Delsarte–Yudin bounds for 109 particles on the sphere S³ with the long-range repulsion −r

N = 109 classical particles lie on the unit sphere in ℝ⁴, and r is the chord between two. The energy E sums −r over all 5886 pairs, and E₀ is its minimum.

Bounds are rounded outwards (lower ones down, upper ones up). Gaps come from the printed bounds, and shares of the gap are rounded so that they add up.

With t = x·y = 1 − r²/2, a pair has f(t) = −(2 − 2t)^(1/2). The zonal polynomials of S³ are P₁ = t, P₂ = (4t² − 1)/3, P₃ = 2t³ − t, P₄ = (16t⁴ − 12t² + 1)/5, P₅ = (16t⁵ − 16t³ + 3t)/3, P₆ = (64t⁶ − 80t⁴ + 24t² − 1)/7, P₇ = 16t⁷ − 24t⁵ + 10t³ − t, … By the addition theorem, each structure factor S_k = 1 + (2/109) Σ_pairs P_k(t) is a sum of squares. For h = Σ c_k P_k,
E = 5940.5 c₀ − 54.5 h(1) + Σ_pairs (f − h) + 54.5 Σ_(k≥1) c_k S_k,
so E₀ ≥ 5940.5 c₀ − 54.5 h(1) if h ≤ f and c₁, c₂, … ≥ 0.

Where should h touch f? The uniform moments are ⟨t^j⟩ = 0, 1/4, 0, 1/8, 0, 5/64, 0, 7/128, 0, … If S₁ to S_m vanished, a particle's 108 partners would have Σ t^j = 109⟨t^j⟩ − 1 = −1, 105/4, −1, 101/8, −1, 481/64, −1, 635/128, −1, … up to j = m. Rule m, the Gauss or Radau quadrature for these sums, puts w partners at each root t of a polynomial. As f's derivatives are nonnegative, its Hermite interpolant there is an h ≤ f. Each has c_k ≥ 0, and proves E₀ ≥ 54.5 Σ w f. The last column is the rule's own 1 + Σ w P_(m+1)(t), which no real configuration can make negative. The table skips some m, and its entries are calculated from the unrounded t and w.
m | polynomial | t (w) | f(t) | lower bound | S_(m+1)
1 | 108t + 1 | −0.009 (108) | −1.421 | −8363 | −35
2 | (t + 1)(428t − 101) | −1 (21.43), 0.236 (86.57) | −2.000, −1.236 | −8169 | −39
3 | 416t² + 12t − 101 | −0.507 (53.43), 0.479 (54.57) | −1.736, −1.021 | −8093.5 | −20
4 | (t + 1)(606t² − 178t − 101) | −1 (7.58), −0.287 (59.62), 0.581 (40.8) | −2.000, −1.604, −0.9157 | −8075.6 | −21
6 | (t + 1)(1424t³ − 414t² − 534t + 69) | −1 (3.49), −0.550 (34.98), 0.122 (47.36), 0.719 (22.18) | −2.000, −1.761, −1.325, −0.7501 | −8062.74 | −13
7 | 1264t⁴ + 160t³ − 888t² − 60t + 69 | −0.816 (14.29), −0.333 (37.75), 0.265 (38.86), 0.758 (17.09) | −1.906, −1.633, −1.213, −0.6961 | −8060.92 | −8.3
8 | (t + 1)(1840t⁴ − 416t³ − 1104t² + 156t + 69) | −1 (1.84), −0.698 (20.82), −0.200 (37.41), 0.346 (33.4), 0.778 (14.52) | −2.000, −1.843, −1.549, −1.144, −0.6668 | −8060.284 | −7.4
9 | 288t⁵ + 80t⁴ − 256t³ − 48t² + 42t + 3 | −0.876 (8.11), −0.536 (24.72), −0.068 (34.22), 0.412 (28.2), 0.791 (12.75) | −1.937, −1.753, −1.462, −1.085, −0.6465 | −8059.990 | −3.3
10 | (t + 1)(2496t⁵ + 80t⁴ − 2080t³ − 48t² + 312t + 3) | −1 (0.94), −0.802 (11.67), −0.451 (25.36), −0.010 (31.81), 0.435 (26.01), 0.795 (12.22) | −2.000, −1.898, −1.703, −1.421, −1.063, −0.6405 | −8059.9299 | 0.82
At m = 11, the rule has a root outside (−1, 1). Rule 10 has S₁₂ = 11, S₁₃ = −0.93, S₁₄ = −4.0, S₁₅ = 0.40, S₁₆ = 1.6.

For an explicit h of degree 6, round the nodes to −1, −0.6, −0.6, 0.1, 0.1, 0.7, 0.7 (doubled where h is tangent). Calculated unrounded and shown to 6 decimals, f's divided differences are
order 0: −2, −1.788854, −1.788854, −1.341641, −1.341641, −0.774597, −0.774597
order 1: 0.527864, 0.559017, 0.638877, 0.745356, 0.945074, 1.290994
order 2: 0.077882, 0.114085, 0.152113, 0.332863, 0.576535
order 3: 0.032912, 0.054326, 0.139038, 0.406121
order 4: 0.019468, 0.065163, 0.205448
order 5: 0.026879, 0.107912
order 6: 0.047666
h = −2 + 0.527864(t + 1) + 0.077882(t + 1)(t + 0.6) + 0.032912(t + 1)(t + 0.6)² + 0.019468(t + 1)(t + 0.6)²(t − 0.1) + 0.026879(t + 1)(t + 0.6)²(t − 0.1)² + 0.047666(t + 1)(t + 0.6)²(t − 0.1)²(t − 0.7)
= −1.414283 + 0.708327t + 0.173232t² + 0.0698t³ + 0.060357t⁴ + 0.088845t⁵ + 0.047666t⁶
= −1.359706 + 0.770991 P₁ + 0.183984 P₂ + 0.079323 P₃ + 0.037481 P₄ + 0.016659 P₅ + 0.005213 P₆.
Here f − h = (t + 1)(t + 0.6)²(t − 0.1)²(t − 0.7)² f⁽⁷⁾(ξ)/5040 ≥ 0, h(1) = −0.266055 and E₀ ≥ −8062.9.

Rule 10 violates S₁₃ ≥ 0. Linear programs go further, with h ≤ f proved in interval arithmetic.
degree | k > 10 held at S_k ≈ 0 | nearest shells t (w) with w ≥ 0.01, uncertified | lower bound | next S_k ≤ −0.002 (k ≤ 30) | seconds
13 | 13 | −0.008 (31.68), 0.436 (25.95), 0.795 (12.21) | −8059.9290 | S₁₄ = −4.8 | 0.08
14 | 13, 14 | 0.033 (27.15), 0.444 (24.96), 0.796 (12.08) | −8059.9199 | S₁₅ = −3.3 | 0.07
15 | 13, 14, 15 | 0.095 (19.88), 0.452 (23.74), 0.796 (11.97) | −8059.9129 | S₁₆ = −3.9 | 0.07
16 | 13, 14, 15, 16 | 0.193 (13.7), 0.465 (21.48), 0.797 (11.84) | −8059.9058 | S₁₇ = −2.9 | 0.07
30 | 13, 14, 15, 16, 17, 18, 21, 22, 25, 26, 27, 28 | 0.29 (12.79), 0.484 (17.65), 0.798 (11.71) | −8059.9003 | – | 0.1

The best of 1000 numerical descents has, numerically, 16 kinds of site, with t from −1 to 0.840. Its verified energy gives −8059.9003 ≤ E₀ ≤ −8059.8523. Random positions average −7993.91, so the correlation energy (the amount that the upper bound saves) is 65.94. Relative to the correlation energy, the gap is 460% at degree 1, 166% at 2, 51% at 3, 24% at 4, 4.4% at 6, 1.6% at 7, 0.65% at 8, 0.21% at 9, 0.12% at 10, 0.12% at 13, 0.10% at 14, 0.092% at 15, 0.081% at 16 and 0.073% at 30.

Of the remaining gap of 0.0480, Σ (f − h) supplies 50.4% (all shares are uncertified, and from unrounded values). Here the trial's pairs are assigned to the relaxed optimum's nearest shell in t, for the first 7 of 12:
r | partners, relaxed | partners, trial | share of gap
0.636 | 11.7 | 12.09 | 47.8%
1.016 | 17.7 | 18.44 | 2.2%
1.192 | 12.8 | 13.01 | 0.4%
1.426 | 22.2 | 15.41 | under 0.1%
1.508 | 5.46 | 13.03 | under 0.1%
1.631 | 10.5 | 9.27 | under 0.1%
1.744 | 14.3 | 10.72 | under 0.1%
The S_k supply 49.6%, with 11.2% from those that the next table leaves out. Forbidding P_k at degree 30 adds the last column to the relative gap. A 0 means zero within the solvers' tolerance.
k | c_k | relaxed S_k | trial S_k | share of gap | loss
1 | 0.774 | 0 | 1.3×10⁻¹⁰ | under 0.1% | 3700%
2 | 0.190 | 0 | 5.7×10⁻⁶ | 0.1% | 372%
8 | 0.00413 | 0 | 0.0080 | 3.7% | 1.4%
9 | 0.00161 | 0 | 0.10 | 19.2% | 0.45%
10 | 0.000405 | 0 | 0.14 | 6.3% | 0.033%
11 | 0 | 3.3 | 3.9 | 0% | 0
12 | 0 | 5.7 | 4.0 | 0% | 0
13 | 0.000121 | 0 | 0.66 | 9.1% | 0.014%

No slack term can exceed the gap, so a ground state has every r ≥ 0.22 (by interval bounds on the last f − h; the trial's least is 0.565) and S₁ ≤ 0.0480/(54.5c₁) ≤ 0.0012, or |Σx| ≤ 0.37.